Lower bounds from smaller clusters, for an exciton on a neutral donor with hole mass 1 and electron mass 5 in a plane

Four point charges move in a continuous plane, with H = Σ pᵢ²/2mᵢ + Σᵢ<ⱼ qᵢqⱼ/rᵢⱼ and ħ = 1. Particles 1 to 4 have charges +1, −1, −1, +1 and masses ∞, 5, 5, 1. E is the bottom of the spectrum, with identical particles symmetric in space. Labels such as 12 name groups of particles. Bound E by splitting H.

Bounds are rounded outwards (lower ones down, upper ones up). Gaps, and percentages of them, come from the printed numbers.

If H is split into pieces, E is at least the sum of their ground energies. An attraction −g/r with kinetic energy νk²/2, where the momentum k is conjugate to the separation, has the ground energy −2g²/ν. An isolated pair has ν = 1/mᵢ + 1/mⱼ:
attracting pairs | g | ν | energy alone
12, 13 | 1 | 0.2 | −10
24, 34 | 1 | 1.2 | −5/3

Drop the repulsions (14, 23) and divide each particle's kinetic energy equally among its attractions. Rounded down, the pairs get ν₁₂ = ν₁₃ = 0.1; ν₂₄ = ν₃₄ = 0.6, so E ≥ −2[2 × 1/0.1 + 2 × 1/0.6] ≥ −46.667. Better, particle 2 gives all to 12; 3 gives all to 13; 4 gives 0.5 to 24 and 0.5 to 34. Then ν₁₂ = ν₁₃ = 0.2; ν₂₄ = ν₃₄ = 0.5, and E ≥ −2[2 × 1/0.2 + 2 × 1/0.5] = −28.000.

Any combination Σcₙpₙ with cⱼ − cᵢ = 1 (and c₁ = 0) is conjugate to the separation of i and j. A semidefinite program picks
k₁₂ = p₂ + 0.005p₃ + 0.188p₄, ν₁₂ = 0.195
k₁₃ = 0.005p₂ + p₃ + 0.188p₄, ν₁₃ = 0.195
k₂₄ = −0.088p₂ + 0.02p₃ + 0.912p₄, ν₂₄ = 0.592
k₃₄ = 0.02p₂ − 0.088p₃ + 0.912p₄, ν₃₄ = 0.592
To three decimals, Σνk² is 0.2p₂² + 0.2p₃² + 0.999p₄², and twice the kinetic energy is 0.2p₂² + 0.2p₃² + p₄². Unrounded, the latter minus the former is positive semidefinite. So E ≥ −2[2 × 1/0.195 + 2 × 1/0.592] ≥ −27.270.

A triple can also keep part of a repulsion. Each takes a positive part of the kinetic form, which fixes its three ν (rounded here, with their shares of the isolated values; the rest of each is spent in triples that lack that pair). Its energy is at least inf (hφ)/φ for its Hamiltonian h and any φ > 0 (Barta). Here log φ is a polynomial of 255 terms in compactified distances, and Bernstein expansions verify the infimum. With optimized shares:
123: potential −0.78/r₁₂ − 0.78/r₁₃ + 0.95/r₂₃, with ν₁₂ = 0.1463 (73%), ν₁₃ = 0.1463 (73%), ν₂₃ = 0.2767 (69%). Its pair 12 alone would have −8.317, and the triple is above −8.4830.
124 (and likewise 134): potential −0.22/r₁₂ − 0.72/r₂₄ + 0.5/r₁₄, with ν₁₂ = 0.05324 (27%), ν₂₄ = 0.46031 (38%), ν₁₄ = 0.26427 (26%). Its pair 24 alone would have −2.252, and the triple is above −2.2866.
234: potential −0.28/r₂₄ − 0.28/r₃₄ + 0.05/r₂₃, with ν₂₄ = 0.4249 (35%), ν₃₄ = 0.4249 (35%), ν₂₃ < 0.0001. Its pair 24 alone would have −0.3690, and the triple is above −1.0460.
So E ≥ −8.4830 − 2 × 2.2866 − 1.0460 ≥ −14.103.

From above, 200 correlated Gaussians give E ≤ −12.954, in ball arithmetic. Relative to that energy:
pieces | E ≥ | gap | seconds
pairs, equal shares | −46.667 | 260% | –
pairs, tuned shares | −28.000 | 116% | –
pairs, mixed momenta | −27.270 | 111% | 0.01
triples | −14.103 | 8.9% | 85
Thus −14.103 ≤ E ≤ −12.954, from the row for triples. Triples close 92% of the gap that pairs leave.

The rest is uncertified. The triples' own trial energies add up to −13.812, so up to about 25% of their gap comes from bounding them, and the rest from the splitting. With the repulsions dropped, the best triples would give about −26.7. In the Gaussian state the repulsion is 2.93 (14) and 6.05 (23), or 63% of the pairs' gap of 14.316. Each triple's mean in that state exceeds its bound. The last column is the loss, relative to |E|, of the best splitting without that triple and its copies.
triple | mean | excess, over all copies | loss without it
123 | −8.1933 | 0.2897 | 52%
124 (×2) | −1.9628 | 0.6476 | 27%
234 | −0.8353 | 0.2107 | 1.5%

The relaxations' optimal ⟨1/r⟩, beside the Gaussian state's:
pairs | coupling | pairs' optimum | triples' optimum | Gaussians
12, 13 | −1 | 20.5 | 13 | 14.3
14 | +1 | dropped | 2.4 | 2.93
23 | +1 | dropped | 4.3 | 6.05
24, 34 | −1 | 6.76 | 3.8 | 3.17